Certified correlations of the spin-½ Heisenberg orthogonal-dimer chain

Each cell n ∈ ℤ has spins aₙ, bₙ, cₙ and dₙ of length ½ (ħ = 1), and

H = Σₙ [aₙ·bₙ + aₙ·cₙ + bₙ·dₙ + cₙ·dₙ − 0.25 (bₙ·cₙ + dₙ·aₙ₊₁)].

Bound the mean of O = cₙ·aₙ₊₁, averaged over n, in every ground state, and then other correlations.

Bounds, including those on probabilities, are rounded outwards (lower ones down, upper ones up). Widths and probabilities come from the printed bounds.

The spectrum of O runs from −0.75 to 0.25. A matrix-product state of bond dimension χ = 16 has energy at most U = −2.066942 per cell. A ground state of H is a trial state for H + tΣₙO, so if that operator's energy is at least L(t), then t⟨O⟩ ≥ L(t) − U.

For t = 0.25, that operator is the sum of the translates of

K = a₂·b₂ + a₂·c₂ + b₂·d₂ + c₂·d₂ − 0.25 b₂·c₂ − 0.25 d₁·a₂ + 0.25 c₂·a₃.

The sectors of K begin at −2.066 for total spin 0, −2.087 for 1, −1.072 for 2 and 0.9375 for 3. So ⟨O⟩ ≥ (−2.087 + 2.066942)/0.25 ≥ −0.081.

For t = −0.25, take

K = a₁·b₁ + a₁·c₁ + b₁·d₁ + c₁·d₁ − 0.25 b₁·c₁ − 0.25 d₁·a₂ − 0.25 c₁·a₂.

The sectors of K begin at −2.066 for total spin ½, −1.129 for 3/2 and 0.8125 for 5/2. So ⟨O⟩ ≤ (−2.066 + 2.066942)/(−0.25) ≤ −0.003.

Averaged over translations, any state's density matrix on the consecutive sites a₁, b₁, c₁, d₁, a₂, b₂, c₂, d₂, a₃, b₃, c₃ (written a₁…c₃) has equal marginals on its first and last seven spins. Minimizing the energy over all such matrices, at round values of t picked with hindsight from the optimization below, gives:

t | L(t) | ⟨O⟩
−0.05 | −2.06580 | ≤ −0.0228
−0.02 | −2.066458 | ≤ −0.0242
−0.01 | −2.066710 | ≤ −0.0232
0.01 | −2.067261 | ≥ −0.0319
0.02 | −2.067561 | ≥ −0.0310
0.05 | −2.06856 | ≥ −0.0324

With t optimized for each side (in places only coarsely), and shown rounded, the interval closes as follows. Each row rests on separate certificates, which are not printed. Widths are fractions of the operator's spectral range.

best cluster tried of each length, by L(0) | L(0) | best t found (lower, upper) | ⟨O⟩ | width | time
a₁…a₂ | −2.0714 | 0.21, −0.228 | −0.115 to −0.005 | 11% | 0.3 s
d₁…a₃ | −2.0681 | 0.089, −0.094 | −0.065 to −0.016 | 4.9% | 0.1 s
a₁…c₂ | −2.0681 | 0.093, −0.098 | −0.064 to −0.017 | 4.7% | 0.1 s
a₁…d₂ | −2.0681 | 0.094, −0.098 | −0.064 to −0.017 | 4.7% | 0.2 s
a₁…a₃ | −2.06707 | 0.037, −0.038 | −0.035 to −0.022 | 1.3% | 0.6 s
d₁…a₄ | −2.066993 | 0.025, −0.025 | −0.0319 to −0.0237 | 0.82% | 2 s
a₁…c₃ | −2.066977 | 0.020, −0.020 | −0.0310 to −0.0242 (valid, but perhaps not optimal) | 0.68% | 9 s

Without any U, a₁…c₃ allows −0.75 to 0.25; with U = −1.12499 (χ = 1), −0.701 to 0.25; with U = −1.698 (χ = 2), −0.451 to 0.233; with U = −2.0668 (χ = 4), −0.036 to −0.020.

The same method bounds other means. The last two columns, from the density matrix that gives L(0) and from the trial state, are uncertified.

operator | spectral range | proved on a₁…c₃ | width | at L(0) | trial state
aₙ·bₙ | 1 | −0.5026 to −0.4953 | 0.73% | −0.4989 | −0.4989
bₙ·cₙ | 1 | 0.24998 to 0.25 | 0.0020% | 0.25000 | 0.25000
dₙ·aₙ₊₁ | 1 | 0.0319 to 0.0381 | 0.62% | 0.0351 | 0.0347
cₙ·aₙ₊₁ | 1 | −0.0310 to −0.0242 (valid, but perhaps not optimal) | 0.68% | −0.0276 | −0.0270
aₙ·dₙ | 1 | 0.24916 to 0.24953 | 0.037% | 0.24936 | 0.24934
cₙ·bₙ₊₁ | 1 | 0.0171 to 0.0237 | 0.66% | 0.0204 | 0.0196
aₙ·aₙ₊₁ | 1 | 0.0148 to 0.0218 | 0.70% | 0.0183 | 0.0176
aₙ·bₙ₊₁ | 1 | −0.0179 to −0.0107 | 0.72% | −0.0143 | −0.0132
dₙ·aₙ₊₂ | 1 | 0.0004 to 0.014 | 1.4% | 0.011 | 0.001

These averages over n have consequences. The spins aₙ and bₙ are entangled for at least some n, as −0.4953 < −0.25, the limit for separable states, and form a singlet with mean probability 74.5 to 75.3%.